Stability against breakup of a biexciton with hole masses 50 and 1 and electron masses 50 and 1

Four point charges move in continuous three-dimensional space, with H = Σ pᵢ²/2mᵢ + Σᵢ<ⱼ qᵢqⱼ/rᵢⱼ and ħ = 1. Particles 1 to 4 have charges +1, −1, +1, −1 and masses 50, 50, 1, 1. E is the bottom of the spectrum, at zero total momentum. Labels such as 12 name groups of particles. Is there a bound state, and by how much?

All bounds are rounded outwards (lower ones down, upper ones up). Percentages come from the printed numbers and, except the first trial function's, are rounded down.

By the HVZ theorem the continuum starts at the lowest breakup into two fragments. A trial energy proves binding only against lower bounds on those. A fragment with no attraction counts as 0, and a pair with attraction −g/r and ν = 1/mᵢ + 1/mⱼ has −g²/(2ν). Triples are bounded below by a verified local energy (Barta) or by their pairs. Upper bounds come from Gaussians or from their own breakups. Rounded outwards:
12: g = 1, ν = 0.04, energy −12.5
14, 23: g = 1, ν = 1.02, energy [−0.490197, −0.490196]
34: g = 1, ν = 2, energy −0.25
123, 124: [−12.522400, −12.500000], not shown to be below its pair 12
134, 234: [−0.490955, −0.490196], not shown to be below its pair 14

The breakups, up to symmetry, are:
fragments | their charges | energy
12 + 34 | 0, 0 | −12.75
123 + 4 | +1, −1 | [−12.522400, −12.500000]
14 + 23 | 0, 0 | [−0.980394, −0.980392]
134 + 2 | +1, −1 | [−0.490955, −0.490196]
13 + 24 | +2, −2 | 0
The lowest is 12 + 34.

A first trial function is exp(−Σ aᵢⱼrᵢⱼ²), with a₁₂ = 180, a₁₄ = a₂₃ = 0.0018, a₃₄ = 0.070 and the rest zero. Its kinetic energy is (3/2)Σaν ≈ (3/2)(180 × 0.04 + 2 × 0.0018 × 1.02 + 0.070 × 2) ≈ 11.02. Each ⟨1/r⟩ is √(8/(πΩ)), where Ω is the pair's resistance in a network of conductances aᵢⱼ: Ω₁₂ = 0.005556, Ω₁₃ = Ω₂₄ = 281.3, Ω₁₄ = Ω₂₃ = 281.3, Ω₃₄ = 14.10. The potential energy is −21.41 + 2 × 0.09514 − 2 × 0.09514 − 0.4250 ≈ −21.84. The total, about −10.82, is 15% short of −12.750000.

Sums of such Gaussians, symmetrized and with every aᵢⱼ locally optimized as a random search adds terms, under a growing cap on their widths, give in ball arithmetic the upper bounds U. Margins are relative, and rounded down.
Gaussians | U | margin below −12.750000 | seconds
1 | −10.8201 | −15.2% | 0.06
3 | −12.6348 | −0.904% | 0.3
8 | −12.7355 | −0.114% | 0.7
20 | −12.749017 | −0.00771% | 1.5
60 | −12.749521 | −0.00376% | 3.0
200 | −12.749938 | −4.87×10⁻⁴% | 11

The best U stays 6.2×10⁻⁵ above the fragments' upper bound, with ⟨r₁₄⟩ = 99 in the last trial state. So no binding is found, though these bounds don't exclude it. A separate splitting of H into triples gives E ≥ −12.779, so the binding energy is at most 0.0290.